Ground-state bootstrap of a Fermi–Pasta–Ulam–Tsingou chain with fixed ends

On the whole of ℝ³, with ħ = 1, H = 0.5p_x² + 0.25p_y² + 0.5p_z² + V and
  V = 0.5[x³ + (y − x)³ + (z − y)³ − z³] + [x⁴ + (y − x)⁴ + (z − y)⁴ + z⁴].
Bound the ground energy E₀ on both sides.

Bounds, including derived ones, are rounded outwards (lower ones down, upper ones up). Widths, growth factors and percentages come from the printed numbers, and keep two significant digits.

Expanded, V = 2x⁴ − 4x³y + 6x²y² − 4xy³ + 2y⁴ − 4y³z + 6y²z² − 4yz³ + 2z⁴ + 1.5x²y − 1.5xy² + 1.5y²z − 1.5yz². The ground state is invariant under (x, y, z) → (−z, −y, −x). The partial derivatives of V are
  V_x = 8x³ − 12x²y + 12xy² − 4y³ + 3xy − 1.5y²
  V_y = −4x³ + 12x²y − 12xy² + 8y³ − 12y²z + 12yz² − 4z³ + 1.5x² − 3xy + 3yz − 1.5z²
  V_z = −4y³ + 12y²z − 12yz² + 8z³ + 1.5y² − 3yz
Stationarity, ⟨[H, O]⟩ = 0, gives
  O = xp_x: ⟨p_x²⟩ = 8⟨x⁴⟩ − 12⟨x³y⟩ + 12⟨x²y²⟩ − 4⟨xy³⟩ + 3⟨x²y⟩ − 1.5⟨xy²⟩
  O = yp_y: ⟨p_y²⟩ = −8⟨x³y⟩ + 24⟨x²y²⟩ − 24⟨xy³⟩ + 16⟨y⁴⟩ − 24⟨y³z⟩ + 24⟨y²z²⟩ − 8⟨yz³⟩ + 3⟨x²y⟩ − 6⟨xy²⟩ + 6⟨y²z⟩ − 3⟨yz²⟩
  O = p_x: 8⟨x³⟩ − 12⟨x²y⟩ + 12⟨xy²⟩ − 4⟨y³⟩ + 3⟨xy⟩ − 1.5⟨y²⟩ = 0
  O = 0.5xp_y − yp_x: −2⟨x⁴⟩ − 2⟨x³y⟩ + 6⟨x²y²⟩ − 8⟨xy³⟩ − 6⟨xy²z⟩ + 6⟨xyz²⟩ − 2⟨xz³⟩ + 4⟨y⁴⟩ + 0.75⟨x³⟩ − 1.5⟨x²y⟩ − 3⟨xy²⟩ + 1.5⟨xyz⟩ − 0.75⟨xz²⟩ + 1.5⟨y³⟩ = 0
  O = 2yp_z − zp_y: 4⟨x³z⟩ − 12⟨x²yz⟩ + 12⟨xy²z⟩ − 8⟨y⁴⟩ + 16⟨y³z⟩ − 12⟨y²z²⟩ + 4⟨yz³⟩ + 4⟨z⁴⟩ − 1.5⟨x²z⟩ + 3⟨xyz⟩ + 3⟨y³⟩ − 6⟨y²z⟩ − 3⟨yz²⟩ + 1.5⟨z³⟩ = 0
So E₀ = ⟨ε⟩, with ε = 6x⁴ − 12x³y + 18x²y² − 12xy³ + 6y⁴ − 12y³z + 18y²z² − 12yz³ + 6z⁴ + 3.75x²y − 3.75xy² + 3.75y²z − 3.75yz².

Every state has ⟨O†O⟩ ≥ 0, and the ground state also has ⟨O†[H, O]⟩ ≥ 0, as O cannot lower its energy. For O = ∂_x + W, with a polynomial W, these are ⟨P⟩ ≥ 0 and ⟨N⟩ ≥ 0, where
  P = xV_x + W² − W_x, N = ½V_xx − 2WV_x + 0.5W_x² + 0.25W_y² + 0.5W_z², and likewise in the other variables, with their own ⟨p²⟩ from above as the first term of P.

From below:
  O = ∂_x + 1.7x − 0.6y − 0.1z + 0.2x² + 0.4xy − 0.2y² − 0.1z²: P₁ = 8.04x⁴ − 11.84x³y + 12.08x²y² − 0.04x²z² − 4.16xy³ − 0.08xyz² + 0.04y⁴ + 0.04y²z² + 0.01z⁴ + 0.68x³ + 4.12x²y − 0.04x²z − 2.66xy² − 0.08xyz − 0.34xz² + 0.24y³ + 0.04y²z + 0.12yz² + 0.02z³ + 2.89x² − 2.04xy − 0.34xz + 0.36y² + 0.12yz + 0.01z² − 0.4x − 0.4y − 1.7
  O = ∂_y − 0.6x + 2.3y − 0.6z + 0.5x² − 0.7xy + 0.7yz − 0.5z²: P₂ = 0.25x⁴ − 8.7x³y + 24.49x²y² + 0.7x²yz − 0.5x²z² − 24xy³ − 0.98xy²z + 0.7xyz² + 16y⁴ − 24y³z + 24.49y²z² − 8.7yz³ + 0.25z⁴ − 0.6x³ + 6.14x²y − 0.6x²z − 9.22xy² + 0.6xz² + 9.22y²z − 6.14yz² + 0.6z³ + 0.36x² − 2.76xy + 0.72xz + 5.29y² − 2.76yz + 0.36z² + 0.7x − 0.7z − 2.3
  O = ∂_z − 0.1x − 0.6y + 1.7z + 0.1x² + 0.2y² − 0.4yz − 0.2z²: P₃ = 0.01x⁴ + 0.04x²y² − 0.08x²yz − 0.04x²z² + 0.04y⁴ − 4.16y³z + 12.08y²z² − 11.84yz³ + 8.04z⁴ − 0.02x³ − 0.12x²y + 0.34x²z − 0.04xy² + 0.08xyz + 0.04xz² − 0.24y³ + 2.66y²z − 4.12yz² − 0.68z³ + 0.01x² + 0.12xy − 0.34xz + 0.36y² − 2.04yz + 2.89z² + 0.4y + 0.4z − 1.7
  ε − 0.5P₁ − 0.25P₂ − 0.5P₃ = 1.9125x⁴ − 3.905x³y + 5.8175x²y² − 0.135x²yz + 0.165x²z² − 3.92xy³ + 0.245xy²z − 0.135xyz² + 1.96y⁴ − 3.92y³z + 5.8175y²z² − 3.905yz³ + 1.9125z⁴ − 0.18x³ + 0.215x²y − 0.095xy² + 0.095y²z − 0.215yz² + 0.18z³ − 1.54x² + 1.65xy + 0.16xz − 1.6825y² + 1.65yz − 1.54z² + 0.025x − 0.025z + 2.275
This equals 1.52 + vᵀGv, where the positive pivots of G's Gaussian elimination show that it is a sum of squares:
  v = (z², yz, y², xy, x², z, x, 1), G = [1.9125, −1.9525, 0.989, −0.0675, 0.0825, 0.09, 0, −0.824; −1.9525, 3.8395, −1.96, 0.1225, −0.0675, −0.1075, 0.018, 0.825; 0.989, −1.96, 1.96, −1.96, 0.989, 0.0475, −0.0475, −0.84125; −0.0675, 0.1225, −1.96, 3.8395, −1.9525, −0.018, 0.1075, 0.825; 0.0825, −0.0675, 0.989, −1.9525, 1.9125, 0, −0.09, −0.824; 0.09, −0.1075, 0.0475, −0.018, 0, 0.108, 0.08, −0.0125; 0, 0.018, −0.0475, 0.1075, −0.09, 0.08, 0.108, 0.0125; −0.824, 0.825, −0.84125, 0.825, −0.824, −0.0125, 0.0125, 0.755], pivots ≈ 1.9, 1.8, 0.96, 0.083, 0.91, 0.093, 0.0067, 0.019
Hence E₀ ≥ 1.52.

From above:
  O = ∂_x + 3.7x − 0.2y − 0.2z: N₄ = −59.2x⁴ + 92x³y + 3.2x³z − 93.6x²y² − 4.8x²yz + 34.4xy³ + 4.8xy²z − 1.6y⁴ − 1.6y³z − 22.2x²y + 12.3xy² + 1.2xyz − 0.6y³ − 0.6y²z + 12x² − 12xy + 6y² + 1.5y + 6.875
  O = ∂_y − 0.2x + 5.3y − 0.2z: N₅ = −1.6x⁴ + 47.2x³y − 1.6x³z − 132x²y² + 4.8x²yz + 130.4xy³ − 9.6xy²z + 4.8xyz² − 1.6xz³ − 84.8y⁴ + 130.4y³z − 132y²z² + 47.2yz³ − 1.6z⁴ + 0.6x³ − 17.1x²y + 0.6x²z + 31.8xy² − 0.6xz² − 31.8y²z + 17.1yz² − 0.6z³ + 6x² − 12xy + 12y² − 12yz + 6z² − 1.5x + 1.5z + 7.0625
  O = ∂_z − 0.2x − 0.2y + 3.7z: N₆ = −1.6xy³ + 4.8xy²z − 4.8xyz² + 3.2xz³ − 1.6y⁴ + 34.4y³z − 93.6y²z² + 92yz³ − 59.2z⁴ + 0.6xy² − 1.2xyz + 0.6y³ − 12.3y²z + 22.2yz² + 6y² − 12yz + 12z² − 1.5y + 6.875
  −ε − 0.14N₄ − 0.1N₅ − 0.14N₆ = 2.448x⁴ − 5.6x³y − 0.288x³z + 8.304x²y² + 0.192x²yz − 5.632xy³ − 0.384xy²z + 0.192xyz² − 0.288xz³ + 2.928y⁴ − 5.632y³z + 8.304y²z² − 5.6yz³ + 2.448z⁴ − 0.06x³ + 1.068x²y − 0.06x²z − 1.236xy² + 0.06xz² + 1.236y²z − 1.068yz² + 0.06z³ − 2.28x² + 2.88xy − 2.88y² + 2.88yz − 2.28z² + 0.15x − 0.15z − 2.63125
This is −3.94 plus a sum of squares, whose exact Gram matrix has size 10.
Hence E₀ ≤ 3.94.

Give weight 1 to x, y and z and weight 2 to each momentum. Both conditions, for all O up to a total weight, and stationarity, for products of two such O, form a semidefinite program in the moments. Its least and greatest ⟨H⟩ bound E₀, and its duals are checked exactly. The width between the bounds is relative to the zero-point energy, E₀ − min V ≈ 2.38.

constraints | free moments | lower | upper | width | seconds
⟨V⟩ with position moments only | 18 | −0.0037 | none | — | 0.02
weight 2, without ⟨O†[H, O]⟩ ≥ 0 | 16 | 1.68 | none | — | 0.02
weight 2 (13 operators) | 24 | 1.68 | 3.51 | 0.77 | 0.04
weight 3 (32 operators) | 68 | 2.3680 | 2.445 | 0.032 | 0.3
weight 4 (71 operators) | 135 | 2.374394 | 2.37542 | 4.3×10⁻⁴ | 3
weight 5 (140 operators) | 274 | 2.37444043 | 2.3744428 | 1.0×10⁻⁶ | 47

Trial states give E₀ ≤ 2.60 (Hartree product) and E₀ ≤ 2.37444065 (24 oscillator states a variable). The bootstrap's upper bound passes the first at weight 3.

With constraints left out at weight 3, each bound's distance from the opposite end of the best interval, [2.37444043, 2.37444065], grows by the factor in brackets:

restriction | lower | upper
no O above weight 2 mixes three variables | 2.3677 (×1.0) | 2.445 (×1.0)
⟨O†O⟩ only without momenta | 0.71 (×260) | 3.25 (×12)
⟨O†[H, O]⟩ ≥ 0 only to weight 2, stationarity kept | 1.68 (×110) | 3.51 (×16)
no O of weight 3 acts on x or z | 1.75 (×97) | 3.44 (×15)
no O of weight 3 acts on y | 2.13 (×38) | 2.94 (×8.0)

The same constraints bound other means. The further columns are uncertified.

mean of | certified at weight 3 | a loose optimum at weight 2, without ⟨O†[H, O]⟩ ≥ 0 | Hartree product state
x | [0.001, 0.022] | 0.011 | 0.032
x² | [0.233, 0.248] | 0.34 | 0.21
y² | [0.189, 0.207] | 0.27 | 0.13
xy | [0.066, 0.078] | 0.10 | 0 within 10⁻⁴
xz | [0.025, 0.040] | 0.049 | −0.0010
x⁴ | [0.1598, 0.1698] | 0.12 | 0.12
p_x² | [1.182, 1.224] | 0.84 | 1.24

The variance of y is at least 0.189, so the dipole sum rule makes its polarizability at least 8 × 0.189² ≥ 0.285. A Gaussian with variances 0.2, 0.13 and 0.2, centred at (0.03, 0, −0.03), gives E₀ ≤ 2.619, above the best upper bound by 10% of the zero-point energy. The harmonic approximation min V + ½Σω, with min V ≈ −0.0037 and ω ≈ 0.38, 0.90, 1.07, gives 1.1713, which is provably too low.